The Hartree–Fock weight in furfural, from energy moments

Furfural, C₅H₄O₂, has the SMILES O=Cc1ccco1, whose order numbers its heavy atoms. It is held planar, with these (y, z) in Å: O1 (0.30, 2.90), C2 (−0.52, 2.00), C3 (−0.17, 0.59), C4 (1.03, −0.08), C5 (0.72, −1.47), C6 (−0.64, −1.55), O7 (−1.20, −0.32). Hydrogens lie on the outer bisectors, with C–H = 1.09 Å. Ĥ is the Coulomb Hamiltonian of 8 π electrons (42 more are frozen) in 7 orbitals: π₁² π₂² π₃² π₄² of Hartree–Fock (RHF) in cc-pVDZ, and the 3 virtual π combinations closest to the STO-3G space. Its rounded integrals define a finite-basis problem, not the continuum one. Energies are in mEh, with totals counted from E(RHF) = −341.377 Eh. The Fock levels are π₁ −659 (58% on O7), π₂ −530 (55% on O1), π₃ −415 (36% on C5), π₄ −335 (35% on C3), π₅ 156 (25% on C2), π₆ 291 (33% on C5) and π₇ 376 (28% each on C3 and C4). Percentages are uncertified weights of orbitals on atoms and, below, of vectors in excitations i → a of the RHF determinant (only the largest are listed).

ψ is the lowest of 490 ¹A′ states (in Cs), with energy E₀. Bound w = |⟨Φ|ψ⟩|², for the RHF determinant Φ, from its Lanczos coefficients a_k (diagonal) and b_k, which encode its energy moments, and a sharp floor under the second level. Bounds are rounded outwards. Widths are taken from the printed bounds; other table entries, intermediate steps and diagnostics use unrounded values.

As exceptions, (V/D)², the share of the variance and the share of the slack come from the printed numbers.

The second ¹A′ level (25% π₃ → π₅), rounded down, is β = 215. A verified Cholesky factorization of Ĥ − β plus a rank-one term proves that only ψ lies below it (this step needs the whole matrix, and is not timed below). So w is Φ's whole weight below 215. These are the heaviest excitations in ψ, each with the norm V and mean energy D of its part of ĤΦ, and the first-order weight (V/D)² (all uncertified):
excitation | coupling V | energy D | (V/D)² | weight in ψ
π₄² → π₅² | 58 | 602 | 0.0093 | 0.011
π₂² → π₅² | 79 | 1016 | 0.0060 | 0.0081
π₃ π₄ → π₅ π₇ | 47 | 951 | 0.0024 | 0.0059
π₂² → π₅ π₆ | 63 | 1346 | 0.0022 | 0.0052
π₂² → π₅ π₇ | 66 | 1378 | 0.0023 | 0.0052

Their V² make up 31% of the variance, b₁² = 254.24². With a₁ = 0, Cantelli's inequality gives w ≥ 215²/(215² + 254.24²) ≈ 0.416. Next, a₂ = 901.11, so the Ritz values are 450.555 ∓ √(450.555² + 254.24²) = −66.78 and 967.89. As E₀ is below the first, averaging (Ĥ − 967.89)² in Φ gives w ≤ (254.24² + 967.89²)/1034.67² ≈ 0.936 (Gauss). For the other side, the pivots of the Lanczos matrix minus β start from d₁ = −215, with d₂ = 901.11 − 215 + 254.24²/215 = 986.8. Closing the chain with a* = β + b₂²/d₂ = 215 + 411.28²/986.8 = 386.4 makes β an eigenvalue, with the levels −99.2, 215 and 1171.7 (Gauss–Radau) and the lowest eigenvector (1, −0.3900, 0.3303). No spectrum with these moments has less weight below β (Chebyshev–Markov–Stieltjes), so w ≥ 1/(1 + 0.3900² + 0.3303²) ≈ 0.792.

Repeating this for 9 steps (2 ms to find a_k and b_k), the lowest levels also enclose E₀ (Lehmann, Ritz). The last column uses the uncertified w = 0.90230:
k | a_k | b_k | d_k | a* | E₀ ≥ | E₀ ≤ | w ≥ | w ≤ | width/(1 − w)
1 | 0 | 254 | −215 | −86 | −300.7 | 0 | 0.416 | 1 | 6.0
2 | 901 | 411 | 987 | 386 | −99.2 | −66.7 | 0.792 | 0.936 | 1.5
3 | 1474 | 695 | 1087 | 659 | −81.3 | −74.5 | 0.875 | 0.916 | 0.42
4 | 1717 | 861 | 1058 | 916 | −78.4 | −76.4 | 0.893 | 0.909 | 0.16
5 | 1989 | 924 | 1073 | 1010 | −77.67 | −77.05 | 0.8992 | 0.9048 | 0.057
6 | 2201 | 955 | 1191 | 980 | −77.44 | −77.24 | 0.9013 | 0.9034 | 0.021
7 | 1831 | 822 | 851 | 1009 | −77.375 | −77.315 | 0.90199 | 0.90272 | 0.0075
8 | 1909 | 950 | 900 | 1219 | −77.360 | −77.338 | 0.90217 | 0.90246 | 0.0030
9 | 2186 | 910 | 967 | 1071 | −77.3542 | −77.3474 | 0.90224 | 0.90236 | 0.0012

At k = 3, 67% of the slack is in the lower bound, whose spectrum puts 0.063 at 215. The true second level has 0.00078, and the heaviest excited levels have 0.010 at 511 (26% π₃ π₄ → π₅²), 0.0075 at 845 (16% π₂² → π₅²) and 0.0088 at 861 (20% π₂² → π₅²), uncertified. Lowering β to 69 or −19 would leave w ≥ 0.795 or 0.482. Knowing E₀ = −77.35 would give Eckart's w ≥ 215/292.35 ≈ 0.735, and Gordon's w ≤ 1/(1 + (77.35/254.24)²) ≈ 0.916, and then [0.883, 0.907] at k = 2, [0.8984, 0.9035] at k = 3 and [0.9012, 0.9027] at k = 4.

Varying O1–C2 (moving its two sides rigidly), with new orbitals each time:
O1–C2 | b₁ | a₂ | b₂ | β | w ≥ (Cantelli) | w at k = 2 | w later | heaviest excitation
1.10 Å | 256 | 960 | 415 | 228 | 0.442 | [0.814, 0.942] | [0.9109, 0.9151] at k = 5 | 1.2% π₄² → π₅²
1.22 Å | 254 | 901 | 411 | 215 | 0.416 | [0.792, 0.936] | [0.9013, 0.9034] at k = 6 | 1.1% π₄² → π₅²
1.30 Å | 252 | 873 | 416 | 203 | 0.392 | [0.774, 0.933] | [0.8916, 0.8946] at k = 6 | 1.2% π₂² → π₅²
1.50 Å | 242 | 857 | 425 | 167 | 0.322 | [0.735, 0.936] | [0.8725, 0.8750] at k = 7 | 1.4% π₄² → π₅²

So w falls at each step from 1.10 Å to 1.50 Å.